Where are the electrons of Np⁴⁰⁺?

Np⁴⁰⁺ (iodine-like neptunium) has 53 electrons and a fixed nucleus, with H = Σᵢ(−½∇ᵢ² − 93/rᵢ) + W (continuum, nonrelativistic, atomic units), where W sums 1/rᵢⱼ over 1378 pairs. Let n count the electrons within R of the nucleus. Bound ⟨n⟩ in an exact ground state, of energy E, for R = 0.022, 0.073, 0.2, 0.39 and 0.55 bohr.

Bounds are rounded outwards (lower ones down, upper ones up). The gap and percentages come from the printed numbers.

The Hartree–Fock determinant [Kr] 4d¹⁰ 4f⁷ ⁸S° gives E ≤ −25427. So for any number t, a lower bound L on H + tn gives, in the ground state, t⟨n⟩ ≥ L − E ≥ L + 25427. Smearing the 53 electrons to Gaussians of width s lowers their repulsion, and their difference from a screening charge (charges q shaped like exp(−r²/a²)) has a positive Coulomb energy. Dropping that square gives Onsager's inequality W ≥ Σᵢu(rᵢ) − D, with u(r) = maxₛ[Σq erf(r/√(a² + s²))/r − 1/(√(2π)s)] and D = ΣΣqq′/√(π(a² + a′²)). That leaves independent electrons, whose lowest levels we add up. At t = 0, (q, a) = (1.6, 0.015), (5.8, 0.043), (16, 0.11), (29.6, 0.28) gives D ≤ 6584.56 (the unrounded sum of self-energies near 68.1, 312, 928, 1248 and cross terms near 230, 260, 191, 887, 684, 1776). At a few radii, with one term for each Gaussian and the smeared electron's self-energy last, adding the terms as rounded:

r | best s | u(r) | screened charge 93 − ru
0.01 | 0.011 | 88 + 145 + 163 + 119 − 36 = 479 | 88.2
0.02 | 0.014 | 67 + 136 + 161 + 119 − 28 = 455 | 83.9
0.05 | 0.023 | 31.7 + 98.9 + 150.7 + 117.6 − 17.3 = 381.6 | 73.9
0.1 | 0.036 | 16.0 + 57.3 + 124.5 + 113.5 − 11.1 = 300.2 | 63.0
0.2 | 0.063 | 8.0 + 29.0 + 77.9 + 100.0 − 6.3 = 208.6 | 51.3
0.5 | 0.16 | 3.20 + 11.60 + 31.99 + 57.52 − 2.49 = 101.82 | 42.1
1 | 0.41 | 1.60 + 5.80 + 15.99 + 29.47 − 0.97 = 51.89 | 41.1

Lower bounds on the filled levels of −½∇² − 93/r + u are 1s² −3861.59, 2s² −724.18, 2p⁶ −704.48, 3s² −227.13, 3p⁶ −217.29, 3d¹⁰ −198.57, 4s² −95.76, 4p⁶ −91.11, 4d¹⁰ −82.44, 4f⁷ −70.81, so E ≥ −19200.37 − 6584.56 ≥ −25785. That gap, 358 or 1.4% of the upper bound's size, gets divided by t, so t can't be small, while a large t distorts the atom.

The term tn is a barrier of radius R for t > 0, which bounds the count from below, and a well for t < 0, which bounds it from above. The screening is refitted each time. The table has the best t tried from a round series, and, if that gives information, a smaller and a larger one.

R | t | L | count
0.022 | 1000 | −23844 | ≥ 1.5
0.022 | 2000 | −22133 | ≥ 1.6
0.022 | 5000 | −18805 | ≥ 1.3
0.022 | −700 | −27292 | ≤ 2.7
0.022 | −1500 | −29190 | ≤ 2.6
0.022 | −3000 | −33446 | ≤ 2.7
0.073 | 150 | −24344 | ≥ 7.2
0.073 | 300 | −23021 | ≥ 8.0
0.073 | 700 | −20222 | ≥ 7.4
0.073 | −150 | −27356 | ≤ 12.9
0.073 | −300 | −29075 | ≤ 12.2
0.073 | −700 | −34519 | ≤ 13.0
0.2 | 70 | −23887 | ≥ 22.0
0.2 | 150 | −21949 | ≥ 23.1
0.2 | 300 | −19541 | ≥ 19.6
0.2 | −50 | −27252 | ≤ 36.5
0.2 | −100 | −28869 | ≤ 34.5
0.2 | −200 | −32624 | ≤ 36.0
0.39 | 20 | −24888 | ≥ 26.9
0.39 | 50 | −23692 | ≥ 34.7
0.39 | 100 | −22051 | ≥ 33.7
0.39 | −150 | −33353 | ≤ 52.9
0.39 | −300 | −41200 | ≤ 52.6
0.39 | −700 | −62296 | ≤ 52.7
0.55 | 20 | −24749 | ≥ 33.9
0.55 | 50 | −23325 | ≥ 42.0
0.55 | 100 | −21553 | ≥ 38.7
0.55 | −1000 | −78716 | ≤ 53.3 (no information)

For the barrier of height 150 and radius 0.2, (q, a) = (1.8, 0.016), (7.1, 0.049), (10.2, 0.13), (33.7, 0.32) gives D ≤ 5423.06 and, per electron, the lower bounds 1s² −3765.65, 2s² −618.31, 2p⁶ −600.79, 3s² −163.50, 3p⁶ −148.72, 3d¹⁰ −118.42, 4s² −80.96, 4p⁶ −75.87, 4d¹⁰ −66.70, 4f⁷ −66.44, so H + tn ≥ −16525.40 − 5423.06 ≥ −21949. Hence ⟨n⟩ ≥ (−21949 + 25427)/150 ≥ 23.1. Keeping the screening of t = 0 would give only 21.9.

For the well of depth 100 and radius 0.2, (q, a) = (1.5, 0.015), (5.7, 0.042), (27.1, 0.13), (18.5, 0.26) gives D ≤ 7508.16 and, per electron, the lower bounds 1s² −3933.95, 2s² −796.08, 2p⁶ −776.12, 3s² −285.99, 3p⁶ −279.25, 3d¹⁰ −265.96, 4s² −99.85, 4p⁶ −95.16, 4f¹⁴ −92.98, 4d³ −88.00, so H + tn ≥ −21360.24 − 7508.16 ≥ −28869. Hence ⟨n⟩ ≤ (−28869 + 25427)/(−100) ≤ 34.5. Keeping the screening of t = 0 would give only 35.3.

Taking the best rows, and that the count lies between 0 and 53:

R | subshells with ⟨r⟩ < R | determinant's count | certified count | enclosed charge 93 − ⟨n⟩
0.022 | 1s | 2.1 | 1.6 to 2.6 | 90.4 to 91.4
0.073 | 1s 2s 2p | 9.9 | 8.0 to 12.2 | 80.8 to 85.0
0.2 | 1s 2s 2p 3s 3p 3d | 28.1 | 23.1 to 34.5 | 58.5 to 69.9
0.39 | 1s 2s 2p 3s 3p 3d 4s 4p 4d 4f | 45.9 | 34.7 to 52.6 | 40.4 to 58.3
0.55 | 1s 2s 2p 3s 3p 3d 4s 4p 4d 4f | 52.0 | 42.0 to 53.0 | 40.0 to 51.0

The intervals span 48%, 42%, 41%, 39% and 21% of the determinant's counts. On average at most 11.0 electrons lie beyond 0.55 bohr.